The saturation field of the spin-1 Ising–Heisenberg bond-alternating chain with biquadratic exchange

Each cell n ∈ ℤ has spins aₙ and bₙ of length 1 (ħ = 1), and

H = H₀ − h Sᶻ_total, with H₀ = Σₙ [−aᶻₙbᶻₙ + bₙ·aₙ₊₁ − (aₙ·bₙ)²].

Bracket h_sat, the least h at which the polarized state is a ground state.

Bounds and percentage ranges are rounded outwards (lower ends down, upper ends up). Excesses come from the printed numbers.

The polarized state has ⟨H₀⟩ = −2 × 1 + 1 = −1 per cell. A magnon (one spin lowered by a step) of momentum k costs an eigenvalue of h + T, where the Hermitian matrix T has

T_aa = 0, T_bb = 0, T_ab = e^(−ik).

At every k, det(h + T) = (h − 1)(h + 1). The largest root in h is the same at every k (a flat band). Below it a magnon lowers the energy, so h_sat ≥ h₁ = 1.

N magnons that change H₀ by E prove h_sat ≥ −E/N. A site named twice is lowered twice. On Bloch sums of the magnon pairs a₁a₁, a₁b₁, a₁a₂ and b₁b₁ with momentum 0, H₀ changes by [[−1, 1, 0, −1], [1, −2, 1, 1], [0, 1, 0, 0], [−1, 1, 0, −1]], with lowest level at most −3.5615, so h_sat ≥ 1.7807, above h₁. Each row below limits the span from the first magnon to the last, in sites ordered a₁, b₁, a₂, …, which cramps the larger N.

N | greatest span | states | momentum | mean span | h_sat ≥ | above h₁?
2 | 48 | 98 | 0 | 0.7 | 1.9571 | yes
3 | 24 | 648 | 0 | 3.3 | 1.7352 | yes
4 | 12 | 860 | 0 | 7.2 | 1.9506 | yes
5 | 8 | 756 | 0 | 6.9 | 1.8256 | yes
6 | 6 | 432 | 0 | 5.0 | 1.6112 | yes

The two magnons favour a₁b₁ (47%), a₁a₁ (20%) and b₁b₁ (20%), with the rest spread over other configurations.

From above, H is the sum of the translates of

K = −aᶻ₁bᶻ₁ + b₁·a₂ − (a₁·b₁)² − h[(1/2) (aᶻ₁ + aᶻ₂) + bᶻ₁],

whose polarized state lies below all its states with 1, 2, 3 and 4 magnons beyond h ≈ 2.7321, 2.326, 1.602 and 1.248 respectively (no larger number needs more than the highest of these), so h_sat ≤ 2.733. Longer runs of sites, and added terms that cancel between translates, give these upper bounds:

best cluster tried of each length | equal shares | best terms added | excess over 1.9571 | time
a₁b₁a₂ | 2.733 | 2.093 | 6.9% | 0.04 s
b₁…a₃ | 2.570 | 2.062 | 5.4% | 0.05 s
a₁…a₃ | 2.431 | 1.991 | 1.7% | 0.2 s
b₁…a₄ | 2.249 | 1.972 | 0.76% | 1 s

So 1.9571 ≤ h_sat ≤ 1.972, which exceeds h₁ by 95.7 to 97.2%. The lower bound comes from the row with N = 2 and greatest span 48, and the upper from the row b₁…a₄, by separate certificates that are not printed.

With coupling g on (aₙ·bₙ)², and 2, 3 and 4 magnons kept within spans of only 32, 16 and 10 sites, which can understate or hide their binding:

g | h₁ | reached at | from 2 to 4 magnons | best upper bound on b₁…a₄
−0.25 | 1 | every k | 1.2951 (N = 4) | 1.3586
−0.5 | 1 | every k | 1.4310 (N = 4) | 1.4994
−1.5 | 1 | every k | 2.6233 (N = 2) | 2.6234
−2 | 1 | every k | 3.3278 (N = 2) | 3.3279
−3 | 1 | every k | 4.7788 (N = 2) | 4.7789